A wire network of nine cells at flux 1/10 per square

· 1 1 2 3 ·
4 5 6 7 3 8
4 9 9 · · ·

Equal digits mark the unit squares of one cell, and thin wires follow the cells' outlines. With f = 1/10 flux quanta per square, bound the lowest eigenvalue λ of (−i d/ds − a)², where a is the vector potential along a wire and junctions are Kirchhoff. In a superconductor, λ sets the Little–Parks shift of Tc.

Bounds are rounded outwards (lower ones down, upper ones up). Percentages come from the printed bounds.

From the picture's lower left corner, the junctions are at A(3, 3), B(4, 3), C(1, 2), D(2, 2), E(3, 2), F(4, 2), G(5, 2), H(1, 1), I(2, 1), J(3, 1), K(4, 1), L(5, 1), M(1, 0). A ring of length P whose flux is δ from an integer costs at least (2πδ/P)². Share out each wire's kinetic energy among rings:

cells enclosed | wires | P | flux | level | share | share×level ≥
8 | GL GL′ | 4 | 1/10 | π²/400 | 1/2 | 0.0123
3, 8 | BF BG FK GL′ KL | 8 | 3/10 | 9π²/1600 | 1/6 | 0.0092
1, 2, 3 | AB AC BG CD DE EF FK GL KL | 12 | 1/2 | π²/144 | 1/6 | 0.0114
1, 4, 5 | AC AE CM DE DI HI HM | 12 | 1/2 | π²/144 | 1/3 | 0.0228
2, 3, 7 | AB AE BG EJ GL JK KL | 8 | 2/5 | π²/100 | 1/6 | 0.0164
4, 5, 9 | CD CM DI IJ JM | 10 | 1/2 | π²/100 | 1/3 | 0.0328
1, 2, 5, 6 | AB AC BF CH EF EJ HI IJ | 10 | 1/2 | π²/100 | 1/3 | 0.0328
2, 3, 7, 8 | AB AE BG EJ GL′ JK KL | 10 | 1/2 | π²/100 | 1/3 | 0.0328
3, 5, 6, 7 | BF BG CD CH DE EF GL HI IJ JK KL | 12 | 1/2 | π²/144 | 1/6 | 0.0114
5, 6, 7, 9 | CD CH DE EF FK HM JK JM | 10 | 1/2 | π²/100 | 1/3 | 0.0328

No wire's shares may exceed 1 in all, and each wire collects share×level from every ring through it. The phase θ is for later.

wire | cells beside it | ℓ | θ = 2πf∫x dy | share used | cost per probability
AB | 2 | 1 | 0 | 1 | 0.0114 + 0.0164 + 0.0328 + 0.0328 = 0.0934
AC | 1 | 3 | −π/5 | 5/6 | 0.0114 + 0.0228 + 0.0328 = 0.0670
AE | 1, 2 | 1 | −3π/5 | 5/6 | 0.0228 + 0.0164 + 0.0328 = 0.0720
BF | 2, 3 | 1 | −4π/5 | 2/3 | 0.0092 + 0.0328 + 0.0114 = 0.0534
BG | 3 | 2 | −π | 1 | 0.0092 + 0.0114 + 0.0164 + 0.0328 + 0.0114 = 0.0812
CD | 1, 5 | 1 | 0 | 1 | 0.0114 + 0.0328 + 0.0114 + 0.0328 = 0.0884
CH | 4, 5 | 1 | −π/5 | 5/6 | 0.0328 + 0.0114 + 0.0328 = 0.0770
CM | 4 | 4 | 0 | 2/3 | 0.0228 + 0.0328 = 0.0556
DE | 1, 6 | 1 | 0 | 1 | 0.0114 + 0.0228 + 0.0114 + 0.0328 = 0.0784
DI | 5, 6 | 1 | −2π/5 | 2/3 | 0.0228 + 0.0328 = 0.0556
EF | 2, 7 | 1 | 0 | 1 | 0.0114 + 0.0328 + 0.0114 + 0.0328 = 0.0884
EJ | 6, 7 | 1 | −3π/5 | 5/6 | 0.0164 + 0.0328 + 0.0328 = 0.0820
FK | 3, 7 | 1 | −4π/5 | 2/3 | 0.0092 + 0.0114 + 0.0328 = 0.0534
GL | 3, 8 | 1 | −π | 1 | 0.0123 + 0.0114 + 0.0164 + 0.0114 = 0.0515
GL′ | 8 | 3 | −6π/5 | 1 | 0.0123 + 0.0092 + 0.0328 = 0.0543
HI | 5, 9 | 1 | 0 | 5/6 | 0.0228 + 0.0328 + 0.0114 = 0.0670
HM | 4, 9 | 1 | −π/5 | 2/3 | 0.0228 + 0.0328 = 0.0556
IJ | 6, 9 | 1 | 0 | 5/6 | 0.0328 + 0.0328 + 0.0114 = 0.0770
JK | 7 | 1 | 0 | 1 | 0.0164 + 0.0328 + 0.0114 + 0.0328 = 0.0934
JM | 9 | 3 | −3π/5 | 2/3 | 0.0328 + 0.0328 = 0.0656
KL | 3 | 1 | 0 | 1 | 0.0092 + 0.0114 + 0.0164 + 0.0328 + 0.0114 = 0.0812

The cheapest wire bounds the whole, so λ ≥ 0.0515, set by GL. From above, London's trial state has constant modulus. If its phase winds (0, 0, 0, 0, 0, 0, 0, 0, 0) times around the cells, its loop currents 2πj obey Kirchhoff's equations, with lengths as resistances and winding − flux as the source:

6j₁ − j₂ − j₅ − j₆ = −1/5
−j₁ + 4j₂ − j₃ − j₇ = −1/10
−j₂ + 6j₃ − j₇ − j₈ = −1/5
6j₄ − j₅ − j₉ = −1/5
−j₁ − j₄ + 4j₅ − j₆ − j₉ = −1/10
−j₁ − j₅ + 4j₆ − j₇ − j₉ = −1/10
−j₂ − j₃ − j₆ + 4j₇ = −1/10
−j₃ + 4j₈ = −1/10
−j₄ − j₅ − j₆ + 6j₉ = −1/5

Thus j ≈ (−0.08701, −0.08817, −0.07094, −0.06624, −0.11410, −0.11980, −0.09473, −0.04273, −0.08336), and Σj×(right side) ≈ 0.10746. Times 4π², over the total length 31, this gives λ ≤ 0.1369. The windings (1, 0, 0, 0, 0, 0, 0, 0, 0) give the next-lowest value, 0.1812.

Solving on each wire gives an exact count. The levels below k² number Σ⌊kℓ/π⌋ plus the negative pivots of the Hermitian matrix with diagonal Σ cot kℓ and off-diagonals −Σexp(iθ)/sin kℓ.

Here every kℓ is below π, so only the pivots count.

k | pivots, A to M | count
0.3401 | 6.27, 5.45, 6.20, 7.03, 8.03, 5.11, 3.96, 6.58, 4.89, 4.97, 3.81, 0.053, 0.0043 | 0
0.3402 | 6.26, 5.45, 6.20, 7.03, 8.02, 5.11, 3.96, 6.58, 4.89, 4.97, 3.81, 0.051, −0.035 | 1

The count gives 0.115668 ≤ λ ≤ 0.115737. The rings reach 44% of that upper bound, and London's exceeds it by 18%.

The three methods at this and other fields:

flux f | rings' bound, best shares | λ | London's bound | windings
1/16 | 0.0274 | 0.0515 to 0.0516 | 0.0535 | (0, 0, 0, 0, 0, 0, 0, 0, 0)
1/10 | 0.0532 | 0.115668 to 0.115737 | 0.137 | (0, 0, 0, 0, 0, 0, 0, 0, 0)
1/8 | 0.0738 | 0.146 to 0.147 | 0.203 | (1, 0, 0, 0, 0, 0, 0, 0, 0)
3/16 | 0.0959 | 0.202 to 0.203 | 0.271 | (1, 0, 1, 0, 0, 0, 0, 0, 1)
1/4 | 0.119 | 0.216 to 0.217 | 0.261 | (1, 0, 1, 0, 0, 0, 0, 0, 1)
3/8 | 0.0849 | 0.172 to 0.173 | 0.286 | (1, 0, 1, 1, 0, 0, 1, 0, 1)
1/2 | 0.0951 | 0.136 to 0.137 | 0.321 | (1, 0, 1, 1, 1, 0, 1, 1, 1)